Three-index conditions on a few orbitals: HNB, (9e, 9o)

The model geometry is linear, with these bond lengths in Å: B–N 1.24; N–H 1.00. H is the Coulomb Hamiltonian of 9 electrons in the 9 natural orbitals of a ²A₁ CASSCF/def2-SVP solution, with 2 inner orbitals (2 a₁) kept full. This finite model is defined by its integrals in double precision, and its lower bounds say nothing about the continuum.

Orbitals (C2v labels; main atomic weights):
1 (a₁): σ(B–N); N 2s 56%, B 2s 16%
2 (a₁): σ(N–H); N 2p 59%, H 1s 30%
3 (b₁), 4 (b₂): π(B–N); N 2p 70%, B 2p 30%
5 (a₁): σ on B; B 2s 53%, B 2p 45%
6 (b₁), 7 (b₂): π*(B–N); B 2p 63%, N 2p 28%
8 (a₁): σ*(N–H); H 1s 53%, N 2s 26%
9 (a₁): σ*(B–N); B 2p 30%, B 2s 23%, N 2p 21%

The determinant Φ with occupations |222210000⟩ and unpaired spins up lies at −79.5823 hartree. E is H's lowest doublet eigenvalue, in millihartree (mEh) from there, and −E will be called the correlation energy. On which orbitals must T1 and T2′ be imposed to mend the DQG lower bound?

Energy bounds are rounded outwards (lower ones down, upper ones up). The gaps and percentages that follow come from the printed numbers.

⟨H⟩ is linear in the one- and two-electron density matrices (the moments), so its minimum under conditions that every state obeys is a lower bound, here certified in interval arithmetic. The minimizing moments are called the optimum. With annihilators a, occupations n = a†a and their total N, ⟨B†B⟩ ≥ 0 for any linear combination B of monomials aa (D), a†a† (Q) or a†a (G). For aaa (T1) or a†aa (T2), the three-electron terms cancel in ⟨B†B + BB†⟩ ≥ 0. T2′ is ⟨B†B + CC†⟩ ≥ 0, where C is of type a†aa and B adds single annihilators to it. With S_z = S = 1/2, the sum rules are ⟨X(N↑ − 5)⟩ = ⟨X(N↓ − 4)⟩ = ⟨XS₊⟩ = 0 for X = 1 or a†a.

Full CI (2,308 ²A₁ functions) gives a state Ψ with the leading weights |222210000⟩ 0.930, |221111100⟩ 0.013, |220212000⟩ 0.010, |222010200⟩ 0.010, |202210020⟩ 0.0041, |221211000⟩ 0.0031 and occupations 1.983, 1.978, 1.950, 1.950, 1.001, 0.050, 0.050, 0.021, 0.016. Ψ proves E ≤ −134.695 and is numerically exact, so a lower bound's gap to that is its own slack. DQG gives E ≥ −150.99 in 2.6 s, a gap of 16.295 mEh, or 12% of the correlation energy.

Restricted to k orbitals, T1 and T2′ are matrices with one row for each operator, or C(2k,3) + 2k C(2k,2) + 2k rows. The DQG optimum, with (uncertified) occupations 1.978, 1.974, 1.938, 1.938, 1.008, 0.059, 0.059, 0.027, 0.019, violates them by over 10⁻⁵ on 12 of the 36 pairs, 64 of the 84 triples and 122 of the 126 quadruples of orbitals. An eigenvalue is the least value of a condition's mean square over B with coefficients of norm 1. Each line below adds the conditions on one of the most violated sets to DQG, or on all sets of a size at once, as separate matrices.
orbitals | rows | lowest eigenvalue | E ≥ | DQG gap closed
{5,6} | 32 | −0.0028 | −150.95 | 0.2%
{5,7} | 32 | −0.0028 | −150.95 | 0.2%
{1,2,5} | 116 | −0.0036 | −150.88 | 0.7%
{1,2,8} | 116 | −0.0034 | −150.73 | 1.6%
{1,5,6} | 116 | −0.0032 | −150.92 | 0.4%
{1,2,8,9} | 288 | −0.0056 | −148.97 | 12%
{2,5,8,9} | 288 | −0.0049 | −150.01 | 6.0%
{1,2,5,8} | 288 | −0.0048 | −150.23 | 4.7%
{3,4,6,7} | 288 | −0.0047 | −150.77 | 1.4%
all pairs | 1152 | – | −150.83 | 1.0%

Now grow the best of those quadruples, 1 [σ(B–N)], 2 [σ(N–H)], 8 [σ*(N–H)] and 9 [σ*(B–N)], by adding each time the orbital that exposes the lowest eigenvalue. The DQG optimum violates T1 on the set. For B = a₉↓a₈↓a₂↓ (braces are anticommutators), {B†, B} = n₂↓n₈↓n₉↓ + (1−n₂↓)(1−n₈↓)(1−n₉↓) = 1 − n₂↓ − n₈↓ − n₉↓ + n₂↓n₈↓ + n₂↓n₉↓ + n₈↓n₉↓ has the mean 0.0014 in Ψ, but −0.0009 in that optimum.
The DQG optimum violates T2′ on the set. Take B₁ = a†₉↓a₈↑a₂↑ and B₂ = a†₉↓a₉↑a₂↑.
rounded mean of | Ψ | DQG
{B₁†, B₁} = n₂↑n₈↑(1−n₉↓) + (1−n₂↑)(1−n₈↑)n₉↓ = n₉↓ + n₂↑n₈↑ − n₂↑n₉↓ − n₈↑n₉↓ | 0.0048 | 0.0031
{B₂†, B₂} = n₂↑n₉↑(1−n₉↓) + (1−n₂↑)(1−n₉↑)n₉↓ | 0.0042 | 0.0017
{B₁†, B₂} = [n₂↑(1−n₉↓) − (1−n₂↑)n₉↓]a†₈↑a₉↑ = (n₂↑ − n₉↓)a†₈↑a₉↑ | −0.0033 | −0.0032
In the last column the cross term's size exceeds the Cauchy–Schwarz limit √(0.0031×0.0017) = 0.0023. For B = B₁ + B₂, ⟨B†B + BB†⟩ = 0.0031 + 0.0017 − 2×0.0032 = −0.0016, against 0.0024 in Ψ. With 288 rows on {1,2,8,9} (2.9 s), E ≥ −148.97: 12% of the DQG gap is closed.

Adding orbital 3, 4, 5, 6 or 7 would expose an eigenvalue of −0.0014, −0.0014, −0.0054, −0.0016 or −0.0016, so 5 [σ on B] is next. The previous optimum violates T1 on the enlarged set. For B = a₈↓a₅↓a₅↑, {B†, B} = n₅↑n₅↓n₈↓ + (1−n₅↑)(1−n₅↓)(1−n₈↓) = 1 − n₅↑ − n₅↓ − n₈↓ + n₅↑n₅↓ + n₅↑n₈↓ + n₅↓n₈↓ has the mean 0.0011 in Ψ, but −0.0020 in that optimum.
The previous optimum violates T2′ on the enlarged set. Take B₁ = a†₂↑a₅↓a₅↑ and B₂ = a†₁↑a₅↓a₅↑.
rounded mean of | Ψ | optimum
{B₁†, B₁} = (1−n₂↑)n₅↑n₅↓ + n₂↑(1−n₅↑)(1−n₅↓) = n₂↑ − n₂↑n₅↑ − n₂↑n₅↓ + n₅↑n₅↓ | 0.0014 | 0.0007
{B₂†, B₂} = (1−n₁↑)n₅↑n₅↓ + n₁↑(1−n₅↑)(1−n₅↓) | 0.0017 | −0.0006
{B₁†, B₂} = −[n₅↑n₅↓ − (1−n₅↑)(1−n₅↓)]a†₁↑a₂↑ = (1 − n₅↑ − n₅↓)a†₁↑a₂↑ | 0.0003 | 0.0025
The last column's −0.0006 for B₂ is already impossible, and the cross term makes it worse. For B = B₁ − B₂, ⟨B†B + BB†⟩ = 0.0007 − 0.0006 − 2×0.0025 = −0.0049, against 0.0025 in Ψ. With 580 rows on {1,2,5,8,9} (4.0 s), E ≥ −146.79: 26% of the DQG gap is closed.

Adding orbital 3, 4, 6 or 7 would expose an eigenvalue of −0.0030, −0.0030, −0.0040 or −0.0040, so 6 [π*(B–N)] is next. The previous optimum violates T1 on the enlarged set. For B = a₆↓a₅↓a₅↑, {B†, B} = n₅↑n₅↓n₆↓ + (1−n₅↑)(1−n₅↓)(1−n₆↓) = 1 − n₅↑ − n₅↓ − n₆↓ + n₅↑n₅↓ + n₅↑n₆↓ + n₅↓n₆↓ has the mean 0.001 in Ψ, but −0.003 in that optimum.
The previous optimum violates T2′ on the enlarged set. Take B₁ = a†₆↓a₉↑a₂↑ and B₂ = a†₆↓a₈↑a₂↑.
rounded mean of | Ψ | optimum
{B₁†, B₁} = n₂↑(1−n₆↓)n₉↑ + (1−n₂↑)n₆↓(1−n₉↑) = n₆↓ − n₂↑n₆↓ + n₂↑n₉↑ − n₆↓n₉↑ | 0.0041 | 0.0044
{B₂†, B₂} = n₂↑(1−n₆↓)n₈↑ + (1−n₂↑)n₆↓(1−n₈↑) | 0.0039 | 0.0008
{B₁†, B₂} = [n₂↑(1−n₆↓) − (1−n₂↑)n₆↓]a†₉↑a₈↑ = (n₂↑ − n₆↓)a†₉↑a₈↑ | −0.0030 | −0.0026
In the last column the cross term's size exceeds the Cauchy–Schwarz limit √(0.0044×0.0008) = 0.0019. For B = B₁ + 2B₂, ⟨B†B + BB†⟩ = 0.0044 + 4×0.0008 − 4×0.0026 = −0.0028, against 0.0077 in Ψ. With 1,024 rows on {1,2,5,6,8,9} (5.0 s), E ≥ −146.42: 28% of the DQG gap is closed.

Adding orbital 3, 4 or 7 would expose an eigenvalue of −0.0058, −0.0035 or −0.0048, so 3 [π(B–N)] is next. With 1,652 rows on {1,2,3,5,6,8,9} (10 s), E ≥ −143.42: 46% of the DQG gap is closed.

Adding orbital 4 or 7 would expose an eigenvalue of −0.0027 or −0.0033, so 7 [π*(B–N)] is next. With 2,496 rows on {1,2,3,5,6,7,8,9} (14 s), E ≥ −141.73: 57% of the DQG gap is closed.

Orbital 4 [π(B–N)] comes last. With 3,588 rows on {1,2,3,4,5,6,7,8,9} (36 s), E ≥ −135.396: 96% of the DQG gap is closed, and 0.701 mEh (0.52% of the correlation energy) is left.

So 8 of the 9 orbitals, with 70% of the rows, bring 59% of what all 9 gain.